A moment hierarchy for Cr₂₈ as a fullerene cage of 12 pentagons and 4 hexagons

All 28 sites are Cr³⁺ (s = 3/2). H = Σ J Sᵢ·Sⱼ over 42 bonds (model values, cm⁻¹):
J = 4 on the path 1–2–…–28, 1–8, 1–11, 2–6, 3–13, 4–15, 5–17, 7–19, 9–20, 10–27, 12–26, 14–25, 16–23, 18–22, 21–28, 24–28
It has 7.2×10¹⁶ states and 24 site symmetries. Enclose its ground-state energy E₀.

Bounds are rounded outwards (lower ones down, upper ones up). Gaps and percentages come from the printed bounds.

Luttinger–Tisza. As a matrix, J + diag(μ) ⪰ 0 for μ = 10.21 on {1,3,5,7,9,12,15,18,21,23,25,27}, 9.34 on {2,6,10,11,13,14,16,17,19,20,24,28} and 8.89 on {4,8,22,26}. Then H + ½Σ μSᵢ² is a sum of squares, and E₀ ≥ −½Σ μ s(s+1) = −½(12×10.21×3.75 + 12×9.34×3.75 + 4×8.89×3.75) ≥ −506.55. With s² instead, unentangled states have ⟨H⟩ ≥ −303.93.

Or split H into solvable pieces and their symmetry images, and add up the minima. S(A) sums the spins on the sites A:
  2 S₁·S(2,8,11) ≥ −2×(3/2)×(9/2 + 1) = −16.5 [12 images]
  2 S₂·S(1,3,6) ≥ −2×(3/2)×(9/2 + 1) = −16.5 [12 images]
  2 S₄·S(3,5,15) ≥ −2×(3/2)×(9/2 + 1) = −16.5; likewise S₈·S(1,7,9), S₂₂·S(18,21,23) and S₂₆·S(12,25,27)
Pairs in several pieces get their full J: 2×2 = 4 on 1–2, 1–8, 2–6 (and pairs equivalent by symmetry). So E₀ ≥ −12×16.5 − 12×16.5 − 4×16.5 = −462. Luttinger–Tisza's optimum would make 2 S₁·S(2,8,11) ≈ −19.1, below its minimum.

Matrix-product states of spin 0 keeping 10, 30, 100 and 300 multiplets (130 s) certify E₀ ≤ −337.75, −353.90, −363.61 and −367.23. From below, minimize ⟨H⟩ over moments that obey ⟨O†O⟩ ≥ 0 for O in a growing span of operators, and two commutator conditions that any ground state meets. Quadratics are Sᵢ·Sⱼ, Sᵢ×Sⱼ and the symmetric traceless tensors SᵢᵃSⱼᵇ (also with i = j). Gaps are relative to the best trial energy, −367.23:
  the identity and the 28 spins, which is Luttinger–Tisza with the best μ (24 moments, <0.1 s): E₀ ≥ −506.17, gap 38%
  + quadratics on the 42 bonds (221 moments, 0.2 s): E₀ ≥ −389.79, gap 6.1%
  + quadratics on 126 pairs within distance 2 (1065 moments, 2 s): E₀ ≥ −387.06, gap 5.4%
  + ⟨[H, Sᵢ·Sⱼ×Sₖ]⟩ = 0 on connected sites (1065 moments, 2 s): no gain at this precision
  + ⟨[O†, [H, O]]⟩ ≥ 0 on bonds (1065 moments, 2 s): E₀ ≥ −387.02, gap 5.4%
  + Sᵢ(Sⱼ·Sₖ) and Sᵢ·Sⱼ×Sₖ on connected sites (4122 moments, 32 s): E₀ ≥ −377.20, gap 2.7%
So −13.472 ≤ E₀/28 ≤ −13.115. Entanglement gains at least −303.93 + 367.23 = 63.3 cm⁻¹, and the enclosure's width, 9.97, is 16% of that.

The quadratics gain 119.11 in reaching −387.06. That bound falls to −397.77 (9% of the gain lost) without Sᵢ·Sⱼ, falls to −473.88 (73% of the gain lost) without Sᵢ×Sⱼ and barely changes without the tensors.

Uncertified mean ⟨Sᵢ·Sⱼ⟩ in the last relaxation (trial state in brackets), for 174 of the 378 pairs:
  distance 1: −2.46 (−2.35) on 24 pairs like 1–2, −2.07 (−2.08) on 12 pairs like 1–8, −1.73 (−1.76) on 6 pairs like 2–6
  distance 2: 1.90 (1.87) on 12 pairs like 1–3, 0.41 (0.32) on 24 pairs like 1–6, 0.62 (0.70) on 12 pairs like 1–7, 0.87 (0.83) on 24 pairs like 2–4
  distance 3: −1.31 (−1.30) on 24 pairs like 1–4
  distance 4: 0.34 (0.17) on 12 pairs like 1–14
  distance 5: −0.31 (−0.32) on 24 pairs like 1–16
The pieces' gap of 26% arises as the trial state's unrounded correlations give 2 S₁·S(2,8,11) ≈ −13.5 against −16.5, 2 S₂·S(1,3,6) ≈ −12.9 against −16.5 and 2 S₄·S(3,5,15) ≈ −12.5 against −16.5.

With ⟨H⟩ at most the trial energy, quadratics and commutators certify that in any ground state ⟨Sᵢ·Sⱼ⟩, averaged over the 6 pairs like 2–6, is in [−2.87, 0.06], which leaves its sign open. Likewise S(S+1) ≤ 59.4, so the total spin is at most 7.